Lowest energy at 10 flux quanta per cell in a rectangular lattice with plane group pg

A spinless charge in the infinite plane has H = (−i∇ − A)² + V, with

V = 0.1 C₁ + 0.2 C₂ + 0.1 C₃
C₁ = cos x
C₂ = sin x sin y
C₃ = sin 2y

The coordinates are the phases bᵢ·r of the cell's reciprocal basis, so ∇² = ∂x² + 0.5∂y², with energies in units of ħ²b₁²/2m. Reciprocal vectors G = (h, j) have integer entries, and |G|² = h² + 0.5j². Lengths are in units of 1/b₁. The field B = curl A is uniform, and B times the cell's area is 2π × 10. Bound the bottom E₀ of the spectrum.

Bounds are rounded outwards (lower ones down, upper ones up) unless marked ≈, and the factors exp(−X/2) and √(1 − exp(−X)) below are rounded up. Percentages come from the printed numbers.

The cell's area is 4π²/√0.5, so B ≈ 1.1253954, and without V the Landau levels are (2n + 1)B. Term by term V ≥ −(0.1×1 + 0.2×1 + 0.1×1) = −0.4, and subdividing the cell proves V ≥ v = −0.287. Hence E₀ ≥ B + v ≥ 0.838. By the diamagnetic inequality, E₀ is also at least its value with no field, which plane waves put above −0.015. To mix the two, let K = (−i∇ − A)² ≥ B and write H = 0.9K + (0.1K + V). The bracket is at least the bottom of −0.1∇² + V, which plane waves put above −0.106. So E₀ ≥ 0.9B − 0.106 ≥ 0.906, better than either.

Let P project on the lowest Landau level. It turns a wave exp(iG·r) into exp(−X/2) times a unitary, with X = |G|²/2B. These are the waves of V and V²:

wave | G² | sum of coefficients' sizes ≤ | X | exp(−X/2) ≤
C₁ | 1 | 1 | 0.444 | 0.801
C₂ | 1.5 | 1 | 0.666 | 0.717
C₃ | 2 | 1 | 0.889 | 0.642
C₄ = sin x cos y | 1.5 | 1 | 0.666 | 0.717
C₅ = cos 2y | 2 | 1 | 0.889 | 0.642
C₆ = cos x sin 2y | 3 | 1 | 1.333 | 0.514
C₇ = cos 2x | 4 | 1 | 1.777 | 0.412
C₈ = sin 2x sin y | 4.5 | 1 | 1.999 | 0.369
C₉ = sin x cos 3y | 5.5 | 1 | 2.444 | 0.295
C₁₀ = cos 2x cos 2y | 6 | 1 | 2.67 | 0.264
C₁₁ = cos 4y | 8 | 1 | 3.55 | 0.170

So ‖PVP‖ ≤ 0.1×0.801 + 0.2×0.717 + 0.1×0.642 = 0.2877. Each wave leaks out of the level with amplitude √(1 − exp(−X)), so the squared coupling to higher levels is at most (0.1×0.599 + 0.2×0.698 + 0.1×0.768)² ≤ 0.0764. It's also at most ‖PV²P‖, and
V² = 0.02 + 0.02 C₄ − 0.01 C₅ + 0.02 C₆ − 0.005 C₇ + 0.02 C₈ − 0.02 C₉ + 0.01 C₁₀ − 0.005 C₁₁
makes that at most 0.02 + 0.02×0.717 + 0.01×0.642 + 0.02×0.514 + 0.005×0.412 + 0.02×0.369 + 0.02×0.295 + 0.01×0.264 + 0.005×0.17 ≤ 0.0699. The two blocks of H are at least B − 0.2877 ≥ 0.8376 and 3B + v ≥ 3.0891. The 2×2 matrix with that diagonal and squared coupling 0.0699 gives E₀ ≥ 0.806, which is no improvement. From above, the level's Gaussian state damps each wave by exp(−X). Centred at (2/3, 5/3)π, where C₁ ≈ −0.50, C₂ ≈ −0.75 and C₃ ≈ −0.87, it gives E₀ ≤ 0.981.

The unitaries for (1, 0) and (0, 1) commute up to exp(±2πi × 1/10), so they reduce to 10×10 clock and shift matrices, times phases exp(iθ₁) and exp(iθ₂). Now let P keep N levels. At each θ, Ritz's method gives an upper bound. Any E < (2N + 1)B + v is a lower one if no eigenvalue falls below it on subtracting [PV²P − (PVP)²]/[(2N + 1)B + v − E] (Schur). The best state's energy is stationary in θ, so a grid of half-spacing δ misses it by at most ½Σ|V(G)|(|h| + |j|)²δ² ≈ 0.650δ², an allowance that the lower bounds include.

N | (2N + 1)B + v | E₀ ≥ | E₀ ≤ | width/(B − E₀) | allowance for θ | time
1 | 3.09 | 0.9702 | 0.9749 | 3.0% | 2.2×10⁻⁵ | 0.7 s
2 | 5.34 | 0.97116 | 0.97178 | 0.40% | 2.2×10⁻⁵ | 0.8 s
4 | 9.84 | 0.971240 | 0.971273 | 0.021% | 2.2×10⁻⁵ | 1.6 s
8 | 18.84 | 0.971240 | 0.971263 | 0.015% | 2.2×10⁻⁵ | 5.4 s

So 0.971240 ≤ E₀ ≤ 0.971263, and the lattice lowers the energy by between 0.154132 and 0.154156. The lowest level's upper bound alone finds 98% of the proved 0.154132. At other fields:

flux quanta | B | E₀ | B − E₀
0 | 0 | [−0.015, −0.014] | [0.014, 0.015]
5 | 0.5627 | [0.456, 0.457] | [0.105, 0.107]
10 | 1.1253954 | [0.971240, 0.971263] | [0.154132, 0.154156]
20 | 2.2508 | [2.044, 2.046] | [0.204, 0.207]